Entropy of a five-state model with exclusions on the square lattice

Each site of the infinite square lattice is in one of the states a, b, c, d, e. Nearest neighbours must form one of the pairs aa, ab, bc, bd, be, cc, dd, in either order. All allowed configurations have weight 1. Bound κ = lim Z^(1/N), where Z sums these weights on a rectangle of N sites with free boundaries. The entropy per site is ln κ.

Bounds are rounded outwards (lower ones down, upper ones up). Gaps and percentages come from the printed numbers.

Let λₙ and μₙ be the growth factors of Z per row on an open strip and on a cylinder, with rows of n sites. Building Z column by column instead uses a matrix S that is symmetric, because the weights are mirror symmetric. Rayleigh's principle for S, with half of a strip as trial vector, gives κ^(n−m) ≥ λₙ/λₘ for odd m < n, and tr Sⁿ gives κⁿ ≤ μₙ for even n (Calkin–Wilf).

Each growth factor is the top eigenvalue of a transfer matrix T. Rows equivalent under spatial symmetry, exchanging c with d or exchanging a with c form one class. Entry (i, j) sums the weights of all rows of class j that can follow one of class i. Rows that are forbidden, or that nothing can follow, are left out.

Strip of 1, on a, b, e: T = [1 1 0; 3 0 1; 0 1 0] has the characteristic factor x³ − x² − 4x + 1, so λ₁ ≈ 2.4605.
Strip of 2, on aa, ab, be: T = [1 2 0; 1 3 1; 0 3 1] has the characteristic factor x² − 4x − 2, so λ₂ = 2 + √6 ≈ 4.4495. Closing it changes nothing, so μ₂ = λ₂.
Strip of 3, on aaa, aab, aba, abc, abe, bab, beb, ebe: T = [1 2 1 0 0 1 0 0; 1 1 1 2 1 0 0 0; 1 2 0 0 0 3 1 0; 0 2 0 0 0 3 1 0; 0 1 0 0 0 3 1 0; 1 0 3 6 6 0 0 1; 0 0 3 6 6 0 0 1; 0 0 0 0 0 3 1 0] maps (8, 9, 16, 15, 14, 28, 27, 13) to (70, 77, 137, 129, 120, 243, 235, 111), so 111/13 ≤ λ₃ ≤ 70/8. Numerically, λ₃ ≈ 8.6273.
Cylinder of 3, on aaa, aab: T = [1 3; 1 2], so μ₃ = (3 + √13)/2 ≈ 3.3028.
Strip of 4, on aaaa, aaab, aaba, aabc, aabe, abab, abcb, abeb, baab, babe, bebe: T = [1 2 2 0 0 2 0 0 1 0 0; 1 1 2 2 1 1 2 0 0 1 0; 1 2 1 0 0 1 2 1 1 0 0; 0 1 0 1 0 1 2 1 1 0 0; 0 1 0 0 0 1 2 1 1 0 0; 1 1 1 2 1 3 6 3 0 3 1; 0 1 1 2 1 3 6 3 0 3 1; 0 0 1 2 1 3 6 3 0 3 1; 1 0 2 4 2 0 0 0 0 0 0; 0 1 0 0 0 3 6 3 0 3 1; 0 0 0 0 0 3 6 3 0 3 1] maps (9, 15, 13, 12, 11, 43, 42, 42, 6, 40, 39) to (157, 252, 227, 202, 190, 738, 729, 714, 105, 681, 666), so 252/15 ≤ λ₄ ≤ 105/6. Numerically, λ₄ ≈ 17.168.
Cylinder of 4, on aaaa, aaab, abab, abcb, abeb, bebe: T = [1 4 2 0 0 0; 1 3 1 2 1 0; 1 2 3 6 6 1; 0 2 3 6 6 1; 0 1 3 6 6 1; 0 0 3 6 6 1] maps (6, 9, 29, 29, 28, 28) to (100, 148, 481, 475, 466, 457), so 457/28 ≤ μ₄ ≤ 100/6. Numerically, μ₄ ≈ 16.510.

Each eigenvalue lies between a Rayleigh quotient and the largest ratio (Tv)ᵢ/vᵢ of a positive vector (Collatz–Wielandt), and what follows uses those enclosures unrounded, or the exact values. The table takes the best m, and gives the least gap so far in ln κ over the entropy, Δ ≈ 0.700 per site. The time at n = 5 includes finding μ₅.
n | m | κ ≥ | κ ≤ | gap/Δ | time
2 | 1 | 1.8083 | 2.1094 | 22% | <0.01 s
3 | 1 | 1.8725 | – | 17% | <0.01 s
4 | 3 | 1.9900 | 2.0158 | 1.8% | 0.02 s
5 | 3 | 1.9982 | – | 1.3% | 0.06 s
6 | 5 | 2.0113 | 2.0134 | 0.15% | 0.6 s
7 | 5 | 2.0119 | – | 0.11% | 0.5 s
8 | 7 | 2.01305 | 2.01321 | 0.011% | 16 s

Parity matters here: μ₃^(1/3) = 1.489 is below κ.

Altogether 0.699650 ≤ ln κ ≤ 0.699731. Averaging each interaction independently, like Pauling, gives κ ≈ 5 × (11/25)² = 0.96800, whose logarithm lies 105% of Δ below the lower bound.